Proving the ground-state spin of a Möbius ladder with 4 rungs as a site energy varies

The eight sites have one orbital each, and the 12 bonds are 1–2–…–8, 1–5, 1–8, 2–6, 3–7 and 4–8. The Hamiltonian is H = −t Σ hᵢⱼ + U Σ nᵢ↑nᵢ↓, where hᵢⱼ = Σσ (c†ᵢσ cⱼσ + h.c.) hops along a bond. Here t = 1 and U = 6, so energies are in units of t.

Let H(λ) be this Hamiltonian with the energy of sites 1, 2, 3 and 4 raised by λ. E(S) is the finite model's lowest energy with eight electrons and total spin S. Which spin is lowest at each point of 2 ≤ λ ≤ 5?

Lower bounds are rounded down, intervals where the spin is proved are rounded inwards, and those that contain a crossing outwards. Percentages come from the printed intervals.

Values on a grid prove nothing in between, but each E is a minimum of functions linear in λ, and so is concave. It therefore lies above the chord through any two lower bounds, between their points, and below the straight line ⟨H(λ)⟩ of any one trial state, whose slope is that state's occupation of the shifted sites. The lower bounds below come from verified Cholesky factorizations (the numbers of multiplets are 1764 for S = 0 and 2352 for S = 1; 23 s in all), and the lines from the lowest state at each point, rounded upwards.

λ | E(0) ≥ | line above E(0) | E(1) ≥ | line above E(1) | other spins ≥
2 | 3.7932 | −3.8556 + 3.8245λ | 4.0289 | −3.5119 + 3.7705λ | 4.7051
3 | 7.5433 | −3.4105 + 3.6513λ | 7.6759 | −2.7508 + 3.4756λ | 8.4000
3.5 | 9.3209 | −2.676 + 3.4278λ | 9.3543 | −1.9741 + 3.2368λ | 10.1458
3.7 | 9.9933 | −2.199 + 3.2953λ | 9.9925 | −1.6498 + 3.1466λ | 10.8179
4 | 10.9543 | −1.5233 + 3.1195λ | 10.9180 | −1.1864 + 3.0262λ | 11.7950
4.5 | 12.4571 | −0.6013 + 2.9019λ | 12.3874 | −0.4685 + 2.8569λ | 13.3395
5 | 13.8618 | 0.2635 + 2.7197λ | 13.7779 | 0.2495 + 2.7057λ | 14.7876

The lines above E(0) from λ = 2 and 3 meet at λ ≈ 2.56986, at a height of 5.9728. The nearest rival chord, under E(1), is at 6.1072 there and clears both ends too, so S = 0 on that whole interval. Between λ = 3.5 and 3.7, the chord under E(1) minus the line −2.676 + 3.4278λ above E(0) goes from 0.0330 to −0.01436, which gives S = 0 from 3.5 up to 3.639. Between λ = 4 and 3.7, the chord under E(0) minus the line −1.1864 + 3.0262λ above E(1) goes from 0.0359 to −0.01724, which gives S = 1 from 4 down to 3.798. The points were chosen one at a time, each near the middle of a long stretch that was still open. Using every interval's chords and the lines from its two ends, they decide this much:

point added | proved | share of the range left open
2 and 5 | S = 0 on (2, 2.4); S = 1 on (4.88, 5) | 83%
4 | S = 0 on (2, 2.61); S = 1 on (3.94, 4.3) and (4.59, 5) | 54%
3 | S = 0 on (2, 3.32); S = 1 on (3.91, 4.3) and (4.59, 5) | 29%
3.5 | S = 0 on (2, 3.6); S = 1 on (3.86, 4.3) and (4.59, 5) | 18%
4.5 | S = 0 on (2, 3.6); S = 1 on (3.86, 5) | 8.7%
3.7 | S = 0 on (2, 3.689); S = 1 on (3.697, 5) | 0.27%

The singlet and the triplet cross somewhere in 3.689 ≤ λ ≤ 3.697. At λ = 3.7 their lines' slopes are 3.2953 and 3.1466, so raising λ favours the triplet.